3-state Potts model on the maple-leaf lattice, with J₁, J₁′, J₁″, J₂ and J₂″

The infinite maple-leaf lattice consists of the integer points (x, y) with x + 3y not divisible by 7, with metric R² = x² + xy + y². Each site has one of 3 colours s, and H = Σ J δ(sᵢ, sⱼ), counting each pair once, with couplings labelled by symmetry class.

class | R² | example | pairs per site
1 | 1 | (1,0) to (2,0) | 1
1′ | 1 | (1,0) to (0,1) | 1
1″ | 1 | (0,1) to (1,1) | 1/2
2 | 3 | (−1,0) to (0,1) | 1
2″ | 3 | (1,0) to (0,2) | 1/2

Bound the ground-state energy per site, E₀, for (J₁, J₁′, J₁″, J₂, J₂″) = (4, −3, 1, 1, −1), (−20, −12, 14, −4, 1), (−5, 2, −3, 3, 3) and (6, −2, 5, 2, −1).

With spatial averages P = ⟨δ(sᵢ, sⱼ)⟩, the energy per site is E = J₁P₁ + J₁′P₁′ + (1/2)J₁″P₁″ + J₂P₂ + (1/2)J₂″P₂″. An inequality that holds in every state of a small cluster can be averaged over all the cluster's symmetry images. That makes it a linear constraint on these moments in any configuration, periodic or not. Below, a, b, c, … are the values on a cluster's sites, in order, and brackets give the classes of their pairs. Each step adds a constraint that the last optimum violates, and minimizes E again. The steps were picked from a wider search, with the final certificate known.

For (4, −3, 1, 1, −1), E = 4P₁ − 3P₁′ + (1/2)P₁″ + P₂ − (1/2)P₂″. Term by term, E ≥ −7/2 at the moments (P₁, P₁′, P₁″, P₂, P₂″) = (0, 1, 0, 0, 1).
On the triangle a (1,0), b (−1,1), c (0,1) [ac, bc in class 1′; ab in 2], weights 1, 1, −1 give ⟨Σ N²⟩ = 3 − 4P₁′ + 2P₂ ≥ 1, or L₁ = 1 − 2P₁′ + P₂ ≥ 0. Here N is the total weight of the sites of one colour, and 3 integers with a given sum have the least Σ N² when as equal as possible. It was −1 at the last optimum; now linear programming gives E ≥ −5/2 at (0, 1, 0, 1, 1).
On the triangle a (1,0), b (0,1), c (0,2) [bc in 1; ab in 1′; ac in 2″], weights −1, 1, 1 give ⟨Σ N²⟩ = 3 + 2P₁ − 2P₁′ − 2P₂″ ≥ 1, or L₂ = 1 + P₁ − P₁′ − P₂″ ≥ 0. It was −1; now E ≥ −2 at (0, 1, 0, 1, 0).
The certificate is E + 2 = L₁ + (1/2)L₂ + (7/2)P₁ + (1/2)(1 − P₁′) + (1/2)P₁″, in which no term is negative. From above, a search of periodic cells suggests colour 1 where x − 4y ≡ 1, 4, 5, 16, 17, 20 mod 21; colour 2 for 9, 10, 13, 15, 18, 19; otherwise colour 3 (18-site cell). Per cell 0 of 18, 18 of 18, 0 of 9, 18 of 18 and 0 of 9 pairs are alike, which matches the optimum, so E₀ = −2.
Relative to the ordering energy (a uniformly random configuration’s energy minus this one’s), 2/3 + 2 = 8/3, the gap went 56%, 19%, 0, and dropping one constraint reopens it to 38% (L₁) or 19% (L₂). For general couplings the multipliers are J₂ on L₁, −J₂″/2 on L₂, (2J₁ + J₂″)/2 on P₁, (J₂″ − 2J₁′ − 4J₂)/2 on (1 − P₁′) and J₁″/2 on P₁″. Varying J₂″ alone, the proof holds for −2 ≤ J₂″ ≤ 0. Below −2 the structure is beaten by colour 1 where 2x − y ≡ 1, 6, 9, 10, 18, 19 mod 21; colour 2 for 2, 3, 11, 12, 15, 20; otherwise colour 3 (18-site cell), with moments (0, 2/3, 0, 1/3, 1/3).

For (−20, −12, 14, −4, 1), E = −20P₁ − 12P₁′ + 7P₁″ − 4P₂ + (1/2)P₂″. With L₁ and L₂, E ≥ −36 at (1, 1, 0, 1, 0).
On (1,0), (0,1), (1,1) [ac in 1; ab in 1′; bc in 1″], weights −1, 1, 1 give ⟨Σ N²⟩ = 3 − 2P₁ − 2P₁′ + 2P₁″ ≥ 1, or L₃ = 1 − P₁ − P₁′ + P₁″ ≥ 0. It was −1; now E ≥ −29 at (1, 1, 1, 1, 0).
On the sites of L₂, weights 1, −1, 1 give ⟨Σ N²⟩ = 3 − 2P₁ − 2P₁′ + 2P₂″ ≥ 1, or L₄ = 1 − P₁ − P₁′ + P₂″ ≥ 0. It was −1; now E ≥ −57/2 at (1, 1, 1, 1, 1).
The certificate is E + 57/2 = 7L₃ + (1/2)L₄ + (25/2)(1 − P₁) + (9/2)(1 − P₁′) + 4(1 − P₂). Take colour 1 everywhere. Per cell 6 of 6, 6 of 6, 3 of 3, 6 of 6 and 3 of 3 pairs are alike, which matches the optimum, so E₀ = −57/2.
Relative to the ordering energy, −19/2 + 57/2 = 19, the gap went 39%, 2.6%, 0, and dropping one constraint reopens it to 37% (L₃) or 2.6% (L₄). As P₂″ = 1 + L₄ − (1 − P₁) − (1 − P₁′), and P₂″ ≤ 1 always, any configuration within ε of E₀ has 1 − (2/9)ε ≤ P₂″ ≤ 1.

For (−5, 2, −3, 3, 3), E = −5P₁ + 2P₁′ − (3/2)P₁″ + 3P₂ + (3/2)P₂″. With L₁ to L₄, E ≥ −13/2 at (1, 0, 1, 0, 0).
On the sites of L₃, weights 1, 1, −1 give ⟨Σ N²⟩ = 3 − 2P₁ + 2P₁′ − 2P₁″ ≥ 1, or L₅ = 1 − P₁ + P₁′ − P₁″ ≥ 0. It was −1; now E ≥ −5 at (1, 0, 0, 0, 0).
On a (1,−1), b (2,−1), c (1,0), d (2,0), e (3,0), f (0,1), g (1,1), k (2,1), l (0,2), with [ab] for δ(a, b), add these lines, whose means follow the arrows:
  −([cd] + [cg] + [dg]) − 2([ab] + [ek] + [fl]) → −9P₁
  2([ac] + [bd] + [cf] + [de] + [gk] + [gl]) → 12P₁′
  −2([bc] + [dk] + [fg]) → −6P₁″
  2([af] + [be] + [kl]) → 6P₂
Over 3⁹ states the least sum is −7, so L₆ = 7 − 9P₁ + 12P₁′ − 6P₁″ + 6P₂ ≥ 0. It was −2; now E ≥ −13/3 at (1, 1/3, 1/3, 0, 1/3).
The certificate is E + 13/3 = (1/2)L₃ + (3/2)L₄ + (1/3)L₆ + P₂. Take colour 1 where x − 4y ≡ 1, 2, 3, 18, 19, 20 mod 21; colour 2 for 11, 12, 13, 15, 16, 17; otherwise colour 3 (18-site cell). Per cell 18 of 18, 6 of 18, 3 of 9, 0 of 18 and 3 of 9 pairs are alike, which matches the optimum, so E₀ = −13/3.
Relative to the ordering energy, 13/3, the gap went 50%, 15%, 0, and dropping one constraint reopens it to 1.9% (L₃), 12% (L₄) or 15% (L₆). The simpler choice of colour 1 where 2x − y ≡ 3, 4, 10, 11 mod 14; colour 2 for 1, 5, 9, 13; otherwise colour 3 (12-site cell) has moments (0, 0, 2/3, 0, 2/3), so the certificate's nonzero terms are L₃ = 5/3, L₄ = 5/3 and L₆ = 3, and it lies (1/2)·(5/3) + (3/2)·(5/3) + (1/3)·3 = 13/3 above the lower bound.

For (6, −2, 5, 2, −1), E = 6P₁ − 2P₁′ + (5/2)P₁″ + 2P₂ − (1/2)P₂″. With L₁ to L₆, E ≥ −5/4 at (0, 1/2, 0, 0, 1/2).
On the sites of L₆, add:
  2([ab] + [cd] + [cg] + [dg] + [ek] + [fl]) → 12P₁
  −([ac] + [bd] + [cf] + [de] + [gk] + [gl]) → −6P₁′
  [bc] + [dk] + [fg] → 3P₁″
  [af] + [be] + [kl] → 3P₂
  −2([ad] + [cl] + [eg]) → −6P₂″
Over 3⁹ states the least sum is −5, so L₇ = 5 + 12P₁ − 6P₁′ + 3P₁″ + 3P₂ − 6P₂″ ≥ 0. It was −1; now E ≥ −7/6 at (0, 1/2, 0, 0, 1/3).
The certificate is E + 7/6 = (3/4)L₁ + (1/12)L₇ + 5P₁ + (9/4)P₁″ + P₂. Take colour 1 where 2x − y ≡ 4, 6 mod 7; colour 2 for 2, 3; otherwise colour 3 (6-site cell). Per cell 0 of 6, 3 of 6, 0 of 3, 0 of 6 and 0 of 3 pairs are alike, and the moments are (0, 1/2, 0, 0, 0), so −7/6 ≤ E₀ ≤ −1. The gap, (1/12)·2 = 1/6, comes from L₇ = 2. The search did not close it.
Relative to the ordering energy, 8/3 + 1 = 11/3, the gap went 6.8%, 4.5%, and dropping one constraint widens it to 18% (L₁) or 6.8% (L₇).

The searches whose results were kept took 0.1 s, with candidate clusters and inequalities already listed.